Partition function of an Ising spin glass on a random cubic graph

Spins σ = ±1 on sites a to j have H = −ΣJσσ′ over 15 bonds.
J = 1: bh, cg, dg, eh, ij
J = −1: bc, cj, fh
J = 2: ag, bf, de
J = −2: ae, ai, dj, fi
Bound ln Z at kT = 2.

Bounds are rounded outwards (lower ones down, upper ones up), and the gaps between them come from the printed numbers.

As a trial state, keep only the tree ae, ag, ai, bf, cg, cj, dj, eh, fi. Correlations multiply along it, with t₁ = tanh(1/2) = 0.4621 and t₂ = tanh(1) = 0.7616, so the other bonds' J⟨σσ⟩ are: bc via fiag, −t₁t₂⁴; bh via fiae, −t₁t₂⁴; de via jcga, −2t₁²t₂³; dg via jc, t₁²t₂; fh via iae, t₁t₂³; ij via agc, t₁²t₂². Gibbs–Bogoliubov adds (t₁²t₂ + t₁²t₂² + t₁t₂³ − 2t₁²t₂³ − 2t₁t₂⁴)/T to 10 ln 2 + 6 ln cosh(1) + 3 ln cosh(1/2), so ln Z ≥ 9.890. Retuning the tree's correlations gives 9.912, with bf moving most, to 0.66.

If a random tree contains each bond with probability ρ, then H is the mean of tree models with couplings J/ρ, and convexity bounds ln Z from above. With the two trees
ae, ag, bh, cj, de, dj, eh, fi, ij
ae, ag, ai, bc, bf, cg, dg, dj, fh
equally likely, ln Z ≤ 10 ln 2 + 7 ln cosh(1) + 2 ln cosh(2) ≤ 12.618. Weighting all spanning trees by Π|J| makes ρ = |J| times the effective resistance: it runs from about 0.45 on dg to 442/597 on fi. The unrounded values give 12.531.

Any n sites can hold Σρ ≤ n − 1, and within that limit the best ρ evens out |J|/ρ. The densest part is the whole graph, with Σ|J| = 22 for nine tree bonds. So ln Z ≤ 10 ln 2 + 9 ln cosh(11/9) ≤ 12.443, whatever the signs.

Splitting Z by the relative signs of some spins merges them into one, which feels the sum of their fields. Each line bounds one branch's ln Z with its own best ρ, after any constant ΣJσσ′/T among the merged spins.
e = g: field c + 3d + h; 9 ln 2 + ln cosh(3/2) + 6 ln cosh(13/12) + ln cosh(1) ≤ 10.520
e = −g: field −4a − c + d + h; 9 ln 2 + ln cosh(2) + 7 ln cosh(8/7) ≤ 11.390
e = g = j: field d + h + i; 8 ln 2 + 5 ln cosh(1) + 2 ln cosh(1/2) ≤ 7.95432
e = g = −j: field 2c + 5d + h − i; 8 ln 2 + ln cosh(5/2) + 5 ln cosh(11/10) + ln cosh(1) ≤ 10.35221
e = −g = j: field −4a − 2c − d + h + i; 8 ln 2 + ln cosh(2) + ln cosh(3/2) + 4 ln cosh(5/4) + ln cosh(1/2) ≤ 10.38871
e = −g = −j: field −4a + 3d + h − i; 8 ln 2 + ln cosh(2) + 2 ln cosh(3/2) + 3 ln cosh(7/6) + ln cosh(1/2) ≤ 10.39940
e = g = j = f: field 2b + d − i; 7 ln 2 + 2 ln cosh(1) + 4 ln cosh(1/2) ≤ 6.201
e = g = j = −f: field −2b + d + 2h + 3i; 7 ln 2 + ln cosh(3/2) + 2 ln cosh(5/4) + ln cosh(1) + 2 ln cosh(1/2) ≤ 7.653
e = g = −j = f: field 2b + 2c + 5d − 3i; 7 ln 2 + ln cosh(5/2) + ln cosh(3/2) + 2 ln cosh(5/4) + ln cosh(1) + ln cosh(1/2) ≤ 9.347
e = g = −j = −f: field −2b + 2c + 5d + 2h + i; 7 ln 2 + ln cosh(5/2) + 3 ln cosh(4/3) + ln cosh(1) + ln cosh(1/2) ≤ 9.342
e = −g = j = f: field −4a + 2b − 2c − d − i; 7 ln 2 + ln cosh(2) + ln cosh(3/2) + 2 ln cosh(5/4) + 2 ln cosh(1/2) ≤ 8.545
e = −g = j = −f: field −4a − 2b − 2c − d + 2h + 3i; 7 ln 2 + 2 ln cosh(9/4) + 3 ln cosh(4/3) + ln cosh(1/2) ≤ 10.231
e = −g = −j = f: field −4a + 2b + 3d − 3i; 7 ln 2 + 2 ln cosh(9/4) + ln cosh(3/2) + ln cosh(1) + 2 ln cosh(1/2) ≤ 9.518
e = −g = −j = −f: field −4a − 2b + 3d + 2h + i; 7 ln 2 + ln cosh(2) + 2 ln cosh(3/2) + 2 ln cosh(5/4) + ln cosh(1/2) ≤ 9.280
The table sums Z over these branches and those of further splits, giving each its own retuned tree for the lower bound. The spins are picked greedily for the upper bound, in an untimed search. Gaps are relative to ln Z − 10 ln 2, which by enumeration is 3.489.
spins merged | ln Z ≥ | ln Z ≤ | gap | time
eg | 10.185 | 11.740 | 45% | 0.08 s
egj | 10.288 | 11.508 | 35% | 0.1 s
egjf | 10.363 | 11.323 | 28% | 0.2 s
egjfb | 10.415 | 10.760 | 9.9% | 0.2 s
egjfba | 10.419 | 10.420 | 0.029% | 0.06 s

Of one ring of 3 bonds, that one is frustrated; of two rings of 4 bonds, aedg is frustrated. Enumeration gives the levels −14 (×10), −12 (×28), −10 (×36), −8 (×54), … and ln Z = 10.420. Bethe's choice ρ = 1 gives 10.929, which the bounds already show to be too high. At other temperatures, without branching, ln Z is bounded as follows.
T | tree ≥ | exact | reweighted ≤
8 | 7.16 | 7.20 | 7.35
4 | 7.80 | 7.97 | 8.52
1 | 15.91 | 16.68 | 22.77
1/2 | 29.45 | 30.35 | 44.70